An electron and a repulsive charge in a three-quarter disc: hypervirial bounds

In effective atomic units, H = −½∇² + 1/r acts in the 2D continuum region r < 2, 0 < φ < 3π/2, with ψ = 0 at r = 2 and ψ = 0 on the flat part of the boundary. The wave function is regular at r = 0. Use moments of the density to locate E, the second level with the angular factor sin(2φ/3), and its force on the wall at r = R = 2, meaning −∂E/∂R at fixed potential. Levels are counted within that sector.

Bounds, including intermediate ones, are rounded outwards (lower ones down, upper ones up). Gaps come from the printed numbers.

With r = 2x and e = 8E, u = √r × (radial function) obeys −u″ + Qu = eu, where Q = (7/36)/x² + 4/x. Let ∫u² dx = 1 and w = u′(1)². For g(0) = 0, the commutator with g∂ + ∂g gives ⟨Dg⟩ = g(1)w, where Dg = ½g‴ + 2(e − Q)g′ − Q′g. So
  g = x: w = 2e − 4⟨1/x⟩
  g = x²: w = 4e⟨x⟩ − (7/18)⟨1/x⟩ − 12
  g = x³: w = 6e⟨x²⟩ + 20/9 − 20⟨x⟩
  g = x⁴: w = 8e⟨x³⟩ + (65/6)⟨x⟩ − 28⟨x²⟩
  g = x⁵: w = 10e⟨x⁴⟩ + (256/9)⟨x²⟩ − 36⟨x³⟩
  g = x⁶: w = 12e⟨x⁵⟩ + (1045/18)⟨x³⟩ − 44⟨x⁴⟩
  g = x⁷: w = 14e⟨x⁶⟩ + (308/3)⟨x⁴⟩ − 52⟨x⁵⟩
  g = x⁸: w = 16e⟨x⁷⟩ + (2975/18)⟨x⁵⟩ − 60⟨x⁶⟩
If Dg > 0 inside and g(1) ≤ 0, the two sides have opposite signs, so no level has that e. Dg is linear in e, so checking two energies excludes all between. The windows below are placed knowing the levels, from local-energy bounds.

g = −2x² − 12x³ + 52x⁴ − 158x⁶ + 179x⁷ − 59x⁸ has g(1) = 0 and
  x·Dg = e(−8x² − 72x³ + 416x⁴ − 1896x⁶ + 2506x⁷ − 944x⁸) + 7/9 − (8/3)x + (2410/3)x² − 1456x³ − (82555/9)x⁴ + (75988/3)x⁵ − (343069/18)x⁶ + 3540x⁷.
At e = 28 that is 7/9 − (8/3)x + (1738/3)x² − 3472x³ + (22277/9)x⁴ + (75988/3)x⁵ − (1298653/18)x⁶ + 73708x⁷ − 26432x⁸, which stays above 0.77 on 0 < x < 1, coming closest near x = 0.002.
At e = 35 that is 7/9 − (8/3)x + (1570/3)x² − 3976x³ + (48485/9)x⁴ + (75988/3)x⁵ − (1537549/18)x⁶ + 91250x⁷ − 33040x⁸, which stays above 0.37 on 0 < x < 1, coming closest near x = 0.29.
This excludes 28 ≤ e ≤ 35.

g = x − 12x² + 98x³ − 624x⁴ + 2140x⁵ − 3892x⁶ + 3827x⁷ − 1931x⁸ + 393x⁹ has g(1) = 0 and
  x·Dg = e(2x − 48x² + 588x³ − 4992x⁴ + 21400x⁵ − 46704x⁶ + 53578x⁷ − 30896x⁸ + 7074x⁹) + 2/3 + (3256/9)x − 8720x² + (705088/9)x³ − (2726930/9)x⁴ + (1692460/3)x⁵ − (9326797/18)x⁶ + (641020/3)x⁷ − 26724x⁸.
At e = 37 that is 2/3 + (3922/9)x − 10496x² + (900892/9)x³ − (4389266/9)x⁴ + (4067860/3)x⁵ − (40431661/18)x⁶ + (6588178/3)x⁷ − 1169876x⁸ + 261738x⁹, which stays above 0.31 on 0 < x < 1, coming closest near x = 0.46.
At e = 47 that is 2/3 + (4102/9)x − 10976x² + (953812/9)x³ − (4838546/9)x⁴ + (4709860/3)x⁵ − (48838381/18)x⁶ + (8195518/3)x⁷ − 1478836x⁸ + 332478x⁹, which stays above 0.18 on 0 < x < 1, coming closest near x = 0.16.
This excludes 37 ≤ e ≤ 47.

Local-energy bounds show that the second level is the only one between e = 47 and 80, with the next Δ ≈ 52.7 higher. For each degree of g, linear programs extend chains of excluded windows inwards from those two values until the steps become small, each aimed part of the way to the known level and checked exactly. On what is left, any g with g(1) = 1 puts w between the extremes of Dg.
degree | new windows | e ≥ | e ≤ | gap/Δ | w ≥ | w ≤ | seconds
4 | 0 | 47 | 80 | 0.63 | – | – | 0.04
6 | 0 | 47 | 80 | 0.63 | – | – | 0.06
8 | 0 | 47 | 80 | 0.63 | – | – | 0.07
10 | 4 | 50 | 80 | 0.57 | – | – | 0.2
12 | 18 | 52.8 | 54.5 | 0.032 | 93.2 | 98.0 | 0.6
14 | 15 | 53.65 | 54.03 | 0.0072 | 95.8 | 97.2 | 0.7
16 | 22 | 53.865 | 53.957 | 0.0017 | 96.63 | 96.98 | 1
The best of these give 6.733 ≤ E ≤ 6.745, and the force w/(2R³) = w/16 lies between 6.039 and 6.062.

The eigenfunction has e ≈ 53.95, ⟨1/x⟩ ≈ 2.739, ⟨x⟩ ≈ 0.5098 and ⟨x²⟩ ≈ 0.3241 (uncertified), so the first relation reads w ≈ 107.90 − 10.96 ≈ 96.9.